70 electrons with spin and two valleys in a two-dimensional parabolic dot

N = 70 electrons with spin and two valleys have H = Σ½(pᵢ² + rᵢ²) + ΣV(rᵢⱼ) on ℝ², in oscillator units, with V = 10/r for each of 2415 pair distances r. E is the ground-state energy.

Bounds are rounded outwards (lower ones down, upper ones up), and the constants in the tangent bound in the safe direction. Gaps come from the printed numbers.

Filling shells gives 4 × 1 + 8 × 2 + 12 × 3 + 16 × 4 + 20 × 5 + 10 × 6 = 280 for V = 0, of which 279 is internal. Keeping fractions x of the internal kinetic energy and y of the trap leaves 279√(xy).

Tangent: convexity in r² gives 1/r ≥ 3/(2 × 8.9) − r²/(2 × 8.9³). Over 2415 pairs that uses 70 × 10/8.9³ ≤ 0.992952 of the trap, so E ≥ 1 + 279√0.007048 + 36225/8.9, at least 4094.64.

Pairs: give them 0.8 of the kinetic energy and 0.99 of the trap, as 1.6p²/70 + 0.99r²/140 + 10/r each. Its levels are certified to be at least 1.7057 if even and 1.7060 if odd, and the Young diagram [4¹⁷,2] allows the most even pairs, (2415 − 475)/2 = 970. So E ≥ 1 + 279√(0.2 × 0.01) + 970 × 1.7057 + 1445 × 1.7060 ≥ 4133.17. Giving them everything, as Hall and Post do, yields 4140.88, which is better.

Onsager: centre a countercharge 70 on the centre of mass, ρ = 0, with surface density ∝ √(11.85² − ρ²). In the plane its potential is at least 52.5π(1 − ρ²/280.845)/11.85, and its self-energy is 1470π/11.85. Spreading each electron on a sphere of radius 11.85/√210 costs at most √210/11.85. As field energy is positive, ΣV + 0.991184 × ½Σρᵢ² ≥ 10 × (584.5748 − 85.6031) up to rounding, so E ≥ 1 + 279√0.008816 + 4989.7170, at least 5016.91.

From above, average the C(24, 10) determinants of least quanta at internal frequency Ω. By relative quanta q, with 1/r in units of √(πΩ/2):
q | pairs | ⟨1/r⟩ | product
0 | 233.1560 | 1 | 233.1560
1 | 505.7702 | 1/2 | 252.8851
2 | 318.6112 | 1/2 | 159.3056
3 | 481.1311 | 3/8 | 180.4242
4 | 241.9030 | 3/8 | 90.7136
5 | 306.9039 | 5/16 | 95.9075
6 | 128.6999 | 5/16 | 40.2187
7 | 131.1311 | 35/128 | 35.8562
8 | 40.5252 | 35/128 | 11.0811
9 | 24.5202 | 63/256 | 6.0343
10 | 2.6482 | 63/256 | 0.6517
The sum is 1106.2340, so the energy is 1 + 139.5(Ω + 1/Ω) + 13864.5871√Ω, and Ω = 0.07 gives E ≤ 5671.85.

Relative to the shift 5671.85 − 280, the gaps are 29% for the tangent, 28% for pairs and 12% for Onsager, so 5016.91 ≤ E ≤ 5671.85.

For other N:
N | free | tangent point | tangent bound | radius | Onsager | Ω | upper
35 | 100 | 7.1 | 1272.76 | 9.4 | 1470.16 | 0.08 | 1757.51
69 | 274 | 8.85 | 3995.68 | 11.8 | 4891.66 | 0.07 | 5536.31
71 | 286 | 8.95 | 4193.79 | 11.9 | 5143.23 | 0.07 | 5808.65
140 | 784 | 11.2 | 13078.62 | 14.9 | 16713.40 | 0.06 | 18208.94